Casimir bounds for Cr₆Fe₆ as a trivalent cage of 2 triangles and 6 pentagons

Sites 1, 2, 3, 10, 11, 12 are Cr³⁺ (s = 3/2); sites 4…9 are Fe³⁺ (s = 5/2). H = Σ J Sᵢ·Sⱼ over 18 bonds (model values, cm⁻¹):
J = 16 on 1–2, 1–3, 2–3, 10–11, 10–12, 11–12
J = 10 on 4–5, 4–9, 5–6, 6–7, 7–8, 8–9
J = −4 on 1–6, 2–8, 3–4, 5–11, 7–12, 9–10
Bound E₀, the lowest of its 1.9×10⁸ energies, by splitting H into solvable pieces.

Bounds, including those in the coupled state's steps, are rounded outwards (lower ones down, upper ones up). Gaps, the slack and its shares come from the printed numbers.

If H is a sum of pieces, E₀ is at least the sum of their lowest eigenvalues. S(A) sums the spins on the sites A, so S(A)² = Σ s(s+1) + 2Σ Sᵢ·Sⱼ. Two such spins of sizes a and b, coupled to c (written a ⊗ b → c), have S(A)·S(B) = [c(c+1) − a(a+1) − b(b+1)]/2. Images are under the 12 symmetries generated by (2 3)(4 8)(5 7)(11 12), (1 2)(5 9)(6 8)(10 11) and (1 10)(2 11)(3 12)(4 7)(5 8)(6 9).

Minimizing each bond, E₀ ≥ −6×16×(3/2)×(3/2 + 1) − 6×4×(3/2)×(5/2) − 6×10×(5/2)×(5/2 + 1) = −975. That would need S₄·S(5,9) = −2×8.75 = −17.5, below its minimum −15.

A star is a site with some of its neighbours. A linear program shares the couplings among stars:
  8 S₁·S(2,3) ≥ −8×(3/2)×(3 + 1) = −48; likewise S₂·S(1,3), S₃·S(1,2), S₁₀·S(11,12), S₁₁·S(10,12) and S₁₂·S(10,11)
  5 S₄·S(5,9) ≥ −5×(5/2)×(5 + 1) = −75; likewise S₅·S(4,6), S₆·S(5,7), S₇·S(6,8), S₈·S(7,9) and S₉·S(4,8)
  −4 S₁·S₆ ≥ −4×(3/2)×(5/2) = −15; likewise S₂·S₈, S₃·S₄, S₅·S₁₁, S₇·S₁₂ and S₉·S₁₀
Pairs in several pieces get their full J: 2×8 = 16 on 1–2; 2×5 = 10 on 4–5 (and pairs equivalent by symmetry). So E₀ ≥ −6×48 − 6×75 − 6×15 = −828. No weights do better: ⟨Sᵢ·Sⱼ⟩ = −3 on 1–2, 1–3, 2–3, 10–11, 10–12, 11–12; 3.75 on 1–6, 2–8, 3–4, 5–11, 7–12, 9–10; −7.5 on 4–5, 4–9, 5–6, 6–7, 7–8, 8–9 obeys all such inequalities at this energy. But it makes S(1,2,3)² = 11.25 + 2×(−3×3) = −6.75, below its minimum 0.75.

Adding triangles:
  8 S(1,2,3)² ≥ 8×(1/2)×(3/2) = 6; likewise S(10,11,12)²
  5 S₄·S(5,9) ≥ −5×(5/2)×(5 + 1) = −75; likewise S₅·S(4,6), S₆·S(5,7), S₇·S(6,8), S₈·S(7,9) and S₉·S(4,8)
  −4 S₁·S₆ ≥ −4×(3/2)×(5/2) = −15; likewise S₂·S₈, S₃·S₄, S₅·S₁₁, S₇·S₁₂ and S₉·S₁₀
Pairs in several pieces get their full J: 2×5 = 10 on 4–5 (and pairs equivalent by symmetry). Subtract the squares' s(s+1) terms, 48×3.75 = 180. So E₀ ≥ 2×6 − 6×75 − 6×15 − 180 = −708.

S(A)², S(B)² and S(A)·S(B) commute, so mixed pieces are solvable too, bonded or not:
  −(24/17) S(1,4)·S(3,6) + (10/17) S(1,4)² + (10/17) S(3,6)² is least at 4 ⊗ 4 → 8: −(24/17)×16 + (10/17)×20 + (10/17)×20 = 16/17 [6 images]
  −(20/17) S₄·S(1,2,3) + (148/51) S(1,2,3)² is least at 5/2 ⊗ 1/2 → 3: −(20/17)×(5/4) + (148/51)×(3/4) = 12/17 [6 images]
  5 S₄·S(5,9) + (12/17) S(5,9)² is least at 5/2 ⊗ 5 → 5/2: 5×(−15) + (12/17)×30 = −915/17 [6 images]
Pairs in several pieces get their full J: 3×296/51 − 24/17 = 16 on 1–2; 20/17 − 20/17 = 0 on 1–4; −20/17 − 2×24/17 = −4 on 1–6; 2×5 = 10 on 4–5; 24/17 − 24/17 = 0 on 4–6 (and pairs equivalent by symmetry). Subtract the squares' s(s+1) terms, (1008/17)×(15/4) + (264/17)×(35/4) = 6090/17. So E₀ ≥ 6×16/17 + 6×12/17 − 6×915/17 − 6090/17 = −11412/17.

Any state's mean energy bounds E₀ from above. A collinear state with 2, 3, 4, 6, 8, 10 down frustrates 1–6, 2–3, 9–10, 11–12 and gives −6×62.5 − 4×36 − 4×15 + 2×15 + 2×36 = −477. In a coupled state Sᵢ acts as gᵢS(A) (projection theorem), with g = 1 at first. Joining A to B adds the energy K times the product S(A)·S(B), where K = Σ J gᵢgⱼ over the bonds between them:
  Align S(4,6) to 5: g = 1/2.
  Align S(7,9) to 5: g = 1/2.
  S₁ with S₃, 3/2 ⊗ 3/2 → 2: product (6 − 3.75 − 3.75)/2 = −0.75, K = 16, energy −12; g scales by 1/2 and 1/2.
  S₁₀ with S₁₂, 3/2 ⊗ 3/2 → 2: product (6 − 3.75 − 3.75)/2 = −0.75, K = 16, energy −12; g scales by 1/2 and 1/2.
  S(1,3) with S₂, 2 ⊗ 3/2 → 1/2: product (0.75 − 6 − 3.75)/2 = −4.5, K = 2×16×(1/2) = 16, energy −72; g scales by (6 − 4.5)/0.75 = 2 and −1.
  S(10,12) with S₁₁, 2 ⊗ 3/2 → 1/2: product (0.75 − 6 − 3.75)/2 = −4.5, K = 2×16×(1/2) = 16, energy −72; g scales by (6 − 4.5)/0.75 = 2 and −1.
  S(7,9) with S(10,11,12), 5 ⊗ 1/2 → 11/2: product (35.75 − 30 − 0.75)/2 = 2.5, K = −2×4×(1/2) = −4, energy −10; g scales by (30 + 2.5)/35.75 = 10/11 and 1/11.
  S(7,9,10,11,12) with S₈, 11/2 ⊗ 5/2 → 3: product (12 − 35.75 − 8.75)/2 = −16.25, K = 2×10×(5/11) = 100/11, energy −1625/11; g scales by (35.75 − 16.25)/12 = 13/8 and −5/8.
  S(1,2,3) with S(4,6), 1/2 ⊗ 5 → 11/2: product (35.75 − 0.75 − 30)/2 = 2.5, K = −2×4×(1/2) = −4, energy −10; g scales by (0.75 + 2.5)/35.75 = 1/11 and 10/11.
  S(1,2,3,4,6) with S₅, 11/2 ⊗ 5/2 → 3: product (12 − 35.75 − 8.75)/2 = −16.25, K = 2×10×(5/11) = 100/11, energy −1625/11; g scales by (35.75 − 16.25)/12 = 13/8 and −5/8.
  S(1…6) with S(7…12), 3 ⊗ 3 → 0: product (0 − 12 − 12)/2 = −12, K = −2×4×(−5/8)×(−13/88) + 2×10×(65/88)×(65/88) > 10.17303, energy < −122.076.
So E₀ ≤ −2×12 − 2×72 − 2×10 − 2×1625/11 − 122.076 < −605.53, with S = 0.

method | certified E₀ | relative gap to −619.72
18 bonds | ≥ −975.00 | 57%
+ 48 stars | ≥ −828.00 | 34%
+ 2 triangles | ≥ −708.00 | 14%
18 pieces as above | ≥ −671.30 | 8.3%
SDP, ⟨O†O⟩ ≥ 0 for O linear in the spins (10 moments, <0.1 s) | ≥ −730.92 | 18%
SDP, O quadratic (232 moments, 0.3 s) | ≥ −628.82 | 1.5%
collinear | ≤ −477.00 | 23%
coupled | ≤ −605.53 | 2.3%
matrix-product state (80 multiplets kept, S = 0, 5 s) | ≤ −619.72 | 0

Uncertified ⟨Sᵢ·Sⱼ⟩, averaged over images, in the matrix-product state (coupled state in brackets): −1.73 (−1.75) on 1–2, 0.83 (0.46) on 1–6, −7.22 (−7.11) on 4–5. The last split's slack, −619.72 + 671.3 = 51.58, divides among its pieces by how far their means in that state (from unrounded correlations) exceed their minima:
piece | mean | minimum | share with images
−(24/17) S(1,4)·S(3,6) + (10/17) S(1,4)² + (10/17) S(3,6)² | 7.1 | 16/17 | 72%
5 S₄·S(5,9) + (12/17) S(5,9)² | −51.8 | −915/17 | 24%
−(20/17) S₄·S(1,2,3) + (148/51) S(1,2,3)² | 1.12 | 12/17 | 5%
Rounding makes the shares total 101%.